Weighted cluster bounds for the Hubbard model on the square lattice at n = 1

Spin-½ electrons move on an infinite two-dimensional lattice. The bond vectors, in the lattice basis, are (1,0), (0,1). Each site has four bonds.

  H = −Σ_bonds t T_ij + Σ_sites (U/2) q_i²,

with T_ij = Σ_σ (c†_iσ c_jσ + h.c.) and q_i = n_i − 1. Here t = 1 and U = 3. There is n = 1 electron per site, and e is the ground-state energy per site. How well do clusters of 2 to 8 sites, and stars, bound e from below?

Bounds are rounded outwards (lower ones down, upper ones up), and levels are rounded down unless marked “about”. Unless stated otherwise, gaps and percentages come from the printed numbers.

Single bonds. Sharing each site's terms equally among its bonds writes H as a sum of two-site operators h.
  2 per cell: h = −T_12 + 0.375(q_1² + q_2²). Its covalent and even ionic singlets form [[0, −2], [−2, 0.75]]. With N = 0 to 4 electrons the lowest levels are 0.75, −0.625, 0.375 − 0.125√265 ≥ −1.6599, −0.625 and 0.75.
The minima add, so e ≥ 2 × (−1.6599) = −3.3198.

Stars. Give each site its own terms and half of each of its bonds. Its neighbours then enter through a single orbital 2, with hopping ½√(Σt²).
  Σt² = 4 × 1², so h = −T_12 + 1.5 q_1², with lowest levels 1.5, −0.5, 0.75 − 0.25√73 ≥ −1.3861, −0.5 and 1.5 for N = 0 to 4.
So e ≥ −1.3861.

Upper bounds come from trial states. Uncorrelated sites, filled at random so as to minimize just the on-site terms, have energy 0. A Hartree–Fock state in a doubled cell (local spins up to 0.28, hardly any net spin) gives e ≤ −0.9464. Separate strips holding 7/8 of the bonds, in matrix-product states of bond dimension 50, give e ≤ −0.8521. A gap is the distance from a lower bound to −0.9464, relative to the energy 0.9464 gained over the uncorrelated sites.

Anderson's clusters. Averaging a ground state over the lattice's symmetries keeps its energy and gives equivalent terms equal means. So if a cluster operator h has the same total coefficient, for each type of term, as one cell of H, then e = ⟨h⟩, which is at least the lowest level λ of h over all sectors of particle number and Sᶻ. Particle–hole symmetry makes a chemical potential unnecessary. A cluster's means refer to the lowest state of h, or to a mixture if there are several. The table gives the lower bound on e when each total is shared equally, and when the shares are optimized. Sites are named by position, so 10 is the site at (1,0).
row | sites | shape | bonds | largest sector | equal weights | optimized | gap | seconds
(a) | 00 01 10 | path | 2 | 9 | −2.2636 | −2.1762 | 130% | <0.1
(b) | 00 01 10 11 | 4-ring | 4 | 36 | −1.5346 | −1.5346 | 62% | <0.1
(c) | 00 01 02 11 | star | 3 | 36 | −1.8525 | −1.6782 | 77% | <0.1
(d) | 00 01 02 10 11 | 4-ring, one dangling site | 5 | 100 | −1.6542 | −1.4703 | 55% | 0.1
(e) | 01 10 11 12 21 | star | 4 | 100 | −1.6196 | −1.3861 | 46% | <0.1
(f) | 00 01 02 10 11 12 | two 4-rings | 7 | 400 | −1.5475 | −1.4288 | 51% | 0.2
(g) | 01 02 10 11 12 21 | 4-ring, two dangling sites | 6 | 400 | −1.5690 | −1.3858 | 46% | 0.4
(h) | 00 01 02 10 11 12 21 | two 4-rings, one dangling site | 8 | 1225 | −1.5369 | −1.3695 | 45% | 1
(i) | 00 01 02 10 11 12 20 21 | three 4-rings | 10 | 4900 | −1.4203 | −1.2946 | 37% | 9
(j) | 01 02 10 11 12 13 21 22 | two 4-rings, two dangling sites | 9 | 4900 | −1.5848 | −1.3493 | 43% | 4
With equal weights (d), (e), (f), (g), (h) and (j) each lose to some smaller cluster. Optimized, (e) with 5 sites beats every equal-weight row. At equal size, optimized (e) beats (d) and (g) beats (f) despite having fewer bonds.

Number the sites as listed, from 1. Row (a) has bonds 12 13. Its optimized weights round to
  h = −2(T_12 + T_13)/2 + 1.5 q_1².
With 0, 1, 2, … electrons the lowest levels are about 1.50, −0.85, −2.176, −2.176, −2.176, −0.85, 1.50. The proved minimum gives e ≥ −2.1762.

Row (e) has bonds 13 23 34 35. Its optimized weights round to
  h = −2(T_13 + T_23 + T_34 + T_35)/4 + 1.5 q_3².
The levels are about 1.50, −0.50, −1.386, −1.386, −1.386, −1.386, −1.386, −1.386, −1.386, −0.50, 1.50. The proved minimum gives e ≥ −1.3861.

Row (g) has bonds 12 14 25 34 45 46. Its optimized weights round to
  h = −0.07(T_12 + T_25)/2 − (T_14 + T_45)/2 − 0.93(T_34 + T_46)/2 + 0.02(q_1² + q_5²)/2 + 0.05 q_2² + 0.01(q_3² + q_6²)/2 + 1.42 q_4².
The levels are about 1.50, −0.41, −1.28, −1.344, −1.378, −1.383, −1.386, −1.383, −1.378, −1.344, −1.28, −0.41, 1.50. The proved minimum gives e ≥ −1.3858.

Row (j) has bonds 12 14 25 34 45 47 56 58 78. In its certificate, h is the sum over rows of the coefficient times the average of the operators.
operators | equal share | mean at equal shares (uncertified) | optimized coefficient, rounded
T_ij, total −2:
  T_12, T_78 | 2/9 | 1.51 | −0.21
  T_14, T_25, T_47, T_58 | 4/9 | 0.76 | −1
  T_34, T_56 | 2/9 | 1.51 | −0.29
  T_45 | 1/9 | 0.41 | −0.5
q_i², total 1.5:
  q_1², q_2², q_7², q_8² | 1/2 | 0.35 | 0.42
  q_3², q_6² | 1/4 | 0.31 | 0.02
  q_4², q_5² | 1/4 | 0.39 | 1.06
The levels are about 1.50, 0.32, −0.57, −0.80, −1.00, −1.17, −1.300, −1.328, −1.349, −1.328, −1.300, −1.17, −1.00, −0.80, −0.57, 0.32, 1.50. The proved minimum gives e ≥ −1.3494. A separate certificate, not shown, has less rounded coefficients, and its own minimum over all particle numbers gives −1.3493. Equal weights let ⟨T_34⟩ exceed ⟨T_45⟩ by 1.10, and the optimum brings both to about 0.95.

Reweighting (j) gains 0.2355, or 37% of its gap at equal weights. By the unrounded bounds of separate runs, reweighting only T_ij gives 65% of that gain and only q_i² gives 6%.

The gap 0.4029 of (j) splits among the terms of H by the difference of their uncertified means:
term | coefficient per site | mean in the bound | in the best trial state | part of the gap
T_ij | −2 | 0.949 | 0.728 | 0.442
q_i² | 1.5 | 0.366 | 0.340 | −0.039

Result: −1.2946 ≤ e ≤ −0.9464, a gap of 37%. The lower bound comes from row (i), by a separate certificate that is not shown.